Choosing N-representability conditions beyond P, Q and G: 8 electrons in 7 orbitals of the molecule B=C(N)OO

The molecule CH₄BNO₂ (SMILES B=C(N)OO, with its heavy atoms numbered from the left). Bond lengths in Å: B–C 1.40; B–H6 1.14. We keep 8 electrons in 7 atom-centred combinations of RHF/6-31G orbitals, and freeze the other 30. They are 1 = sp(O4), 2 = sp(B→H6), 3 = s(H6), 4 = p(O4), 5 = p(B), 6 = p(C), 7 = p′(B).

H = Σ h_pq E_pq + ½ Σ (pq|rs)(E_pq E_rs − δ_qr E_ps), where E_pq = a_p†a_q + b_p†b_q, and a and b annihilate up and down electrons. Our bounds are for this finite model, defined by these rounded integrals, with h_pq = h_qp, (pq|rs) = (qp|rs) = (rs|pq) and all others zero. Repulsion integrals under 2 were replaced by their mean field. All energies are in millihartree.
h11 = −3915, h22 = −2193, h33 = −1897, h44 = −3569, h55 = −2127, h66 = −2439, h77 = −2125, h12 = −2, h13 = 10, h14 = 5, h15 = −1, h16 = −3, h17 = −11, h23 = −433, h25 = −2, h26 = 2, h27 = 23, h35 = 3, h36 = −1, h37 = 10, h45 = −6, h46 = −83, h56 = −108, h57 = 1, h67 = −1
(11|11) = 908, (11|22) = 165, (11|33) = 133, (11|44) = 749, (11|55) = 180, (11|66) = 299, (11|77) = 182, (22|22) = 671, (22|33) = 486, (22|44) = 179, (22|55) = 501, (22|66) = 270, (22|77) = 509, (33|33) = 896, (33|44) = 143, (33|55) = 348, (33|66) = 196, (33|77) = 354, (44|44) = 812, (44|55) = 197, (44|66) = 331, (44|77) = 198, (55|55) = 486, (55|66) = 308, (55|77) = 438, (66|66) = 646, (66|77) = 299, (77|77) = 494
(14|14) = 114, (23|23) = 11, (25|25) = 71, (26|26) = 2, (27|27) = 75, (35|35) = 3, (37|37) = 4, (46|46) = 3, (56|56) = 5, (57|57) = 26
(11|17) = −6, (11|23) = −2, (11|27) = −7, (11|45) = 4, (11|46) = −12, (11|56) = −4, (22|13) = −2, (22|23) = 3, (22|45) = 3, (22|46) = −2, (22|56) = −13, (33|13) = −5, (33|23) = −8, (33|27) = −2, (33|37) = −2, (33|45) = 2, (33|56) = −10, (44|14) = −5, (44|17) = −3, (44|23) = −3, (44|27) = −9, (44|45) = 5, (44|46) = −8, (44|56) = −4, (55|17) = 2, (55|23) = −6, (55|45) = 2, (55|46) = −2, (55|56) = −3, (66|23) = −6, (66|46) = −4, (66|56) = −11, (77|17) = 2, (77|23) = −6, (77|27) = 2, (77|45) = 2, (77|46) = −2, (77|56) = −4
(14|16) = −6, (14|25) = 2, (25|26) = −9, (25|35) = 4, (27|37) = 4

How cheaply can we bound the energy E of the lowest singlet to within 0.1? The variational 2-RDM (two-electron reduced density matrix) lower bound, or bootstrap, is a semidefinite program. Its unknowns are the one- and two-body moments (expectation values), and it minimizes ⟨H⟩ under conditions that the true state meets. The moments that it finds, the minimizer, need not be those of any state. They can be taken real, and averaged over spin rotations. We start with the sum rules ⟨N⟩ = 8, ⟨E_pq N⟩ = 8⟨E_pq⟩ and ⟨S²⟩ = 0, and with ⟨O†O⟩ ≥ 0 for every O that removes two electrons (the P condition), adds two (Q) or moves one (G). At each step we try further conditions, going on to larger ones, up to a limit, if none gains much. We shortlist them by their results, and from that list keep the cheapest that meets the target, or else the cheapest that gains at least three quarters as much as the best.

For orbital 1, say, α1 = a1†a1, β1 = b1†b1, α1′ = 1 − α1, n1 = E11, m1 = 2 − n1, q1 = n1 − 1, S1 is its spin, and z1 and s1 project on zero and single occupation. A configuration lists the number of electrons in each orbital. The upper bound comes from a trial state, here the lowest singlet eigenvector, at −14816.286. Its main configurations, with their weights rounded down, are 2112110 37.6%, 2202110 15.5%, 2022110 11.9%, 2112020 10.7%, 2112200 6.2%, 2202020 4.7%. Numbers are computed in floating point unless they are called proved. Proved bounds are rounded outwards. Unproved energies and gains can be off by 1 in their last digit, as we round them so that they add up. Working uses the printed numbers, an expectation value given without working uses the unrounded moments, and a 0 may be a small number rounded.

Step 1. P, Q and G give −14818.216, which leaves a gap of 1.930. We show a few of the moments, rounded, in units of 10⁻⁵. We mostly pick ones that differ a lot from the trial state's, or that a test below depends on.
moment | meaning | trial state | minimizer
q2 | excess electrons in sp(B→H6) | 5408 | 5447
s5 | p(B) singly occupied | 68772 | 68944
s6 | p(C) singly occupied | 66798 | 67032
S2·S3 | spin correlation of sp(B→H6) and s(H6) | −43093 | −43534
S2·S5 | spin correlation of sp(B→H6) and p(B) | 1799 | 2534
S3·S6 | spin correlation of s(H6) and p(C) | 1684 | 2384
E72² | a pair from sp(B→H6) to p′(B) | −3748 | −4120
Against the trial state, the minimizer changes the terms of H that move no electrons by −3.28. Among the others, it saves most on moving a pair from sp(B→H6) to p′(B) (−0.28), then an electron from p(O4) to p(C) (−0.25), then a pair from p(B) to p′(B) (−0.19).

Erdahl's T1 condition is ⟨O†O + OO†⟩ ≥ 0 for any sum O of products of three annihilators. The three-body terms cancel. T2 is like T1, but for products of a creator followed by two annihilators. The negative eigenvalues of the whole T1 matrix, over spin orbitals, add up to −2471 in those units, with most weight on products of the orbitals 256 (10%), 235 (8%), 356 (7%) and 223 (7%). Those of T2 add up to −15079, led by 5†56 (4%), 2†23 (4%), 5†23 (4%) and 3†23 (4%).

To find the numbered tests, we scan thousands of simple inequalities at the minimizer, and pick a few that it breaks, favouring short ones with a large estimated gain. For contrast, we sometimes add one that it meets.

(1) X = m4 − q5 − q6, or 4 less the electrons in p(O4), p(B) and p(C), takes integer values, so X² ≥ X.
⟨X⟩ = ⟨m4 − q5 − q6⟩ = 5082 − (−6403) − 11242 = 243
⟨X²⟩ = ⟨2 + m4 + 2 z4 − s5 − s6 − 2 m4q5 − 2 m4q6 + 2 q5q6⟩ = 200000 + 5082 + 2(9) − 68944 − 67032 − 2(1511) − 2(3565) + 2(−29399) = 174
⟨½X(X − 1)⟩ = ½(174) − ½(243) = −34.5, which is impossible. The trial state gives 93. Mixing in 34.5/127.5 ≈ 27% of the trial state would repair it, so alone it can close at most that much of the gap.

(2) X = α2 + α3 + β7 − 1 takes integer values, so X(X − 1) ≥ 0.
⟨½X(X − 1)⟩ = ⟨1 − α2 − α3 − β7 + α2α3 + α2β7 + α3β7⟩ = 100000 − 52723 − 47142 − 329 + 2 + 84 + 82 = −26, which is impossible. The trial state gives 61. So alone it can close at most 26/87 ≈ 30% of the gap.

Braces limit O to some orbitals. Three sets in braces give the orbitals for each of O's three factors. Doublet or quartet limits O to that spin. We can ask that a few orbitals have a positive reduced density matrix, with only the electron numbers and spins that the other orbitals can complete. Its higher moments are new unknowns, shared with any other condition on those orbitals.
A condition's cost is its number of Lagrange multipliers: one for an equation or inequality, and r(r + 1)/2 for each spin block with r rows, which makes 3724 for P, Q and G. Its least eigenvalue is that of its matrix at the current minimizer, in the moments' units, with a row for each distinct product of operators. Its gain is the rise in the bound when we add it and solve again. A density matrix has a row for each allowed state. Higher moments are chosen to make the least eigenvalue as large as possible, even where kept conditions share them.
To search for good orbitals for a type of condition, we estimate the gains of many choices, solve with up to three of the most promising, and list the best. Other candidates may just take the orbitals of a numbered test. In all we solve with 15 conditions, and list 8.
condition | cost | least eigenvalue | gain
(2) alone | 1 | – | 0.038
(1) alone | 1 | – | 0.022
(1) for every choice of orbitals | 35 | – | 0.022
density matrix of {2,3,5} | 105 | −17 | 1.343
density matrix of {2,3,7} | 105 | −6.7 | 0.303
quartet T1 on {2,3,4,5,6,7} | 210 | −14 | 0.018
T2 on {2,3}†{2,3}{4,5,6} | 378 | −346 | 1.209
T1 on {3,6}{2,5,6}{2,3,4,5} | 480 | −179 | 0.758
We keep the density matrix of {2,3,5}, and the gap falls to 0.587.

Step 2.
moment | meaning | trial state | minimizer
n7 | electrons in p′(B) | 491 | 695
q2n7 | excess electrons in sp(B→H6) times electrons in p′(B) | −295 | −452
q3n7 | excess electrons in s(H6) times electrons in p′(B) | −299 | −440
S5·S7 | spin correlation of p(B) and p′(B) | 2 | 60
E72 | an electron from sp(B→H6) to p′(B) | 403 | 2090

The negative eigenvalues of T1 add up to −1569, led by 566 (10%), 356 (9%), 556 (8%) and 237 (7%). Those of T2 add up to −10938, led by 5†56 (4%), 6†56 (4%), 3†56 (4%) and 5†67 (3%).

(3) W = S1·S7 − 3 S5·S7 vanishes unless p′(B) has an unpaired electron. If only orbital 1 has one too, W ≥ −¾, and if only 5 has, W ≥ −¾. If both have, W is −½ in the quartet and ½ ± ½√13 in the doublets. So, rounding down, W ≥ −(11/8) s7.
⟨(11/8) s7 + S1·S7 − 3 S5·S7⟩ = (11/8)(226) + (−106) − 3(60) = 24.75, so it holds. The trial state gives 83.

(4) X = α2 + β2 + α3 + α7 − α1′ − 1 takes integer values, so X(X − 1) ≥ 0.
⟨½X(X − 1)⟩ = ⟨1 + 2 α1′ − α2 − β2 − α3 − α7 − α1′α2 − α1′β2 − α1′α3 − α1′α7 + α2β2 + α2α3 + β2α3 + α2α7 + β2α7 + α3α7⟩ = 100000 + 2(76) − 52712 − 52712 − 47080 − 347 − 42 − 34 − 38 − 72 + 23902 + 42 + 28769 + 56 + 66 + 43 = −7, which is impossible. The trial state gives 36. So alone it can close at most 7/43 ≈ 16% of the gap.

We solve with 13 conditions, and list 6.
condition | cost | least eigenvalue | gain
(4) alone | 1 | – | 0.004
density matrix of {5,6,7} | 105 | −5.4 | 0.080
T2 on {2,3}†{4,5}{5,6} | 126 | −86 | 0.054
quartet T1 on {2,3,4,5,6,7} | 210 | −17 | 0.003
T2 on {2,3}†{2,3}{4,5,6} | 378 | −103 | 0.093
T1 on {6,7}{3,5,6}{3,4,5,7} | 480 | −55 | 0.138
We keep T1 on {6,7}{3,5,6}{3,4,5,7}, and the gap falls to 0.449.

Step 3. The unit is now 10⁻⁴.
moment | meaning | trial state | minimizer
q6n7 | excess electrons in p(C) times electrons in p′(B) | 1 | −6
S2·S4 | spin correlation of sp(B→H6) and p(O4) | −12 | −23
S3·S4 | spin correlation of s(H6) and p(O4) | 11 | 20
E72 | an electron from sp(B→H6) to p′(B) | 40 | 222
E65n7 | an electron from p(B) to p(C), times electrons in p′(B) | 39 | 3

The negative eigenvalues of T1 add up to −127, led by 356 (10%), 256 (7%), 237 (6%) and 456 (6%). Those of T2 add up to −942, led by 5†56 (4%), 6†56 (4%), 5†67 (4%) and 3†56 (3%).

(5) This tests the amplitude for moving an electron from p(B) to p(C) with the T1 operators u = a6b6a7, v = b5a6a7, w = a5a6b7 and x = a1a6b6, writing (u,v) for ⟨u†v + vu†⟩.
(u,u) = ⟨α6β6α7 + α6′β6′α7′⟩ = ⟨1 − α6 − β6 − α7 + α6β6 + α6α7 + β6α7⟩ = 1089
(v,v) = ⟨β5α6α7 + β5′α6′α7′⟩ = ⟨1 − β5 − α6 − α7 + β5α6 + β5α7 + α6α7⟩ = 3260
(w,w) = ⟨α5α6β7 + α5′α6′β7′⟩ = ⟨1 − α5 − α6 − β7 + α5α6 + α5β7 + α6β7⟩ = 3
(x,x) = ⟨α1α6β6 + α1′α6′β6′⟩ = ⟨α1′ − α1′α6 − α1′β6 + α6β6⟩ = 2227
(u,v) = ⟨b6†b5 − b6†b5α6 − b6†b5α7⟩ = 1883
(u,w) = ⟨a7†b6†b7a5⟩ = 0
(u,x) = ⟨−a7†a1 + a7†a1α6 + a7†a1β6⟩ = 49
(v,w) = ⟨−a5†b7†b5a7⟩ = 3
(v,x) = ⟨−a7†b5†b6a1⟩ = −103
(w,x) = ⟨a5†b7†b6a1⟩ = 0
For O = 19u − 11v + 5w − x, (O,O) = 361(1089) + 121(3260) + 25(3) + 2227 − 418(1883) + 190(0) − 38(49) − 110(3) + 22(−103) − 10(0) = −1661, which is impossible. The trial state gives 3989.

T2′ extends T2 by letting each of its two squares add its own single annihilators, on any of the same orbitals, to O.
We solve with 20 conditions, and list 11.
condition | cost | least eigenvalue | gain
T1 on {6}{1,7}{5,6} | 24 | −3.6 | 0.017
density matrix of {5,6,7} | 105 | −0.48 | 0.030
T2 on {2,3}†{4,5,6}{4,5,6} | 192 | −7.6 | 0.040
quartet T1 on {2,3,4,5,6,7} | 210 | −1.3 | 0.002
T1 on {1,5,6,7} | 220 | −4.2 | 0.017
density matrices of {1,5,7}, {4,5,6} and {5,6,7} | 315 | −0.50 | 0.093
density matrices of {1,5,7}, {2,3,6}, {4,5,6} and {5,6,7} | 420 | −0.50 | 0.103
T1 on {2,6}{2,4,5}{3,4,5,6} | 480 | −6.1 | 0.048
quartet T1 | 630 | −1.3 | 0.002
T1 on {2,3,4,5,6} | 875 | −8.3 | 0.075
T2′ on {2,5}†{2,5,6}{3,4,6} | 1126 | −6.0 | 0.075
We keep the density matrices of {1,5,7}, {4,5,6} and {5,6,7}, and the gap falls to 0.356.

Step 4.
moment | meaning | trial state | minimizer
n7 | electrons in p′(B) | 49 | 61
S2·S4 | spin correlation of sp(B→H6) and p(O4) | −12 | −20
S3·S4 | spin correlation of s(H6) and p(O4) | 11 | 19
E72 | an electron from sp(B→H6) to p′(B) | 40 | 232
E52² | a pair from sp(B→H6) to p(B) | −70 | −93
Against the trial state, the minimizer changes the terms of H that move no electrons by −0.14. Among the others, it saves most on moving an electron from sp(B→H6) to p′(B) (−0.39), then a pair from sp(B→H6) to p(B) (−0.17).

The negative eigenvalues of T1 add up to −82, led by 356 (9%), 256 (9%), 566 (7%) and 237 (6%). Those of T2 add up to −591, led by 5†56 (4%), 3†56 (3%), 2†56 (3%) and 6†35 (3%).

We solve with 8 conditions, and list 5.
condition | cost | least eigenvalue | gain
density matrices of {1,2,3}, {1,2,4} and {2,3,7} | 315 | −0.10 | 0.063
T1 on {2,3,7}{2,5,6}{2,3,6,7} | 616 | −1.7 | 0.063
quartet T1 | 630 | −0.63 | 0.000
T2 on {2,3,7}†{2,3}{4,5,6} | 837 | −8.1 | 0.062
density matrix of {2,4,5,6} | 902 | −0.11 | 0.152
We keep the density matrix of {2,4,5,6}, and the gap falls to 0.204.

Step 5. The unit is now 10⁻⁵.
moment | meaning | trial state | minimizer
q6n7 | excess electrons in p(C) times electrons in p′(B) | 15 | −60
S2·S4 | spin correlation of sp(B→H6) and p(O4) | −122 | −157
S6·S7 | spin correlation of p(C) and p′(B) | −2 | −24
E72 | an electron from sp(B→H6) to p′(B) | 403 | 997
E72² | a pair from sp(B→H6) to p′(B) | −3748 | −3886

The negative eigenvalues of T1 add up to −607, led by 256 (10%), 356 (9%), 566 (8%) and 556 (7%). Those of T2 add up to −5338, led by 2†56 (4%), 5†56 (3%), 3†56 (3%) and 3†23 (3%).

The stability condition is ⟨[O†, [H, O]]⟩ ≥ 0 for every combination O of the E_pq, which keeps N and S and so can't lower the energy.
We solve with 10 conditions, and list 7.
condition | cost | least eigenvalue | gain
quartet T1 on {2,3,4,5,6,7} | 210 | −1.9 | 0.000
T2 on {2,3}†{2,3}{3,5,6} | 308 | −7.3 | 0.002
density matrices of {1,2,7}, {1,3,7}, {1,6,7} and {2,3,7} | 420 | −1.3 | 0.051
T1 on {2,3,7}{2,5,6}{2,3,6,7} | 616 | −15 | 0.047
density matrix of {2,3,5,7} | 902 | −0.85 | 0.130
T1 on {2,7}{1,2,3,6}{2,3,5,6,7} | 1171 | −30 | 0.075
stability condition | 1225 | – | 0.000
We keep the density matrix of {2,3,5,7}, and the gap falls to 0.074.

These five additions cost 2704, and meet the target. Leaving out each addition in turn would lose 0.000, 0.000, 0.028, 0.019 and 0.130. So the density matrix of {2,4,5,6}, the costliest that the target can spare, could now be dropped, which would save 902 and leave a gap of 0.093. For comparison, P, Q and G would leave 0.387 with all of T1 at a cost of 6958, or 0.004 with all of T2′ at a cost of 74781.

For the conditions that we kept, the Lagrange multipliers write H as a constant plus terms with nonnegative expectation values (a sum-of-squares certificate, too long to print). Rounding them and the trial state, checking in exact arithmetic and rounding the result outwards proves −14816.360 ≤ E ≤ −14816.285.
Evaluating the certificate in the trial state shows where the remaining gap is, rounded so as to add up: 0.003 in P, 0.010 in Q, 0.020 in G, 0.001 in the density matrix of {2,3,5}, 0.018 in the density matrices of {1,5,7}, {4,5,6} and {5,6,7}, 0.007 in the density matrix of {2,4,5,6} and 0.015 in the density matrix of {2,3,5,7}. The other condition has under 0.001.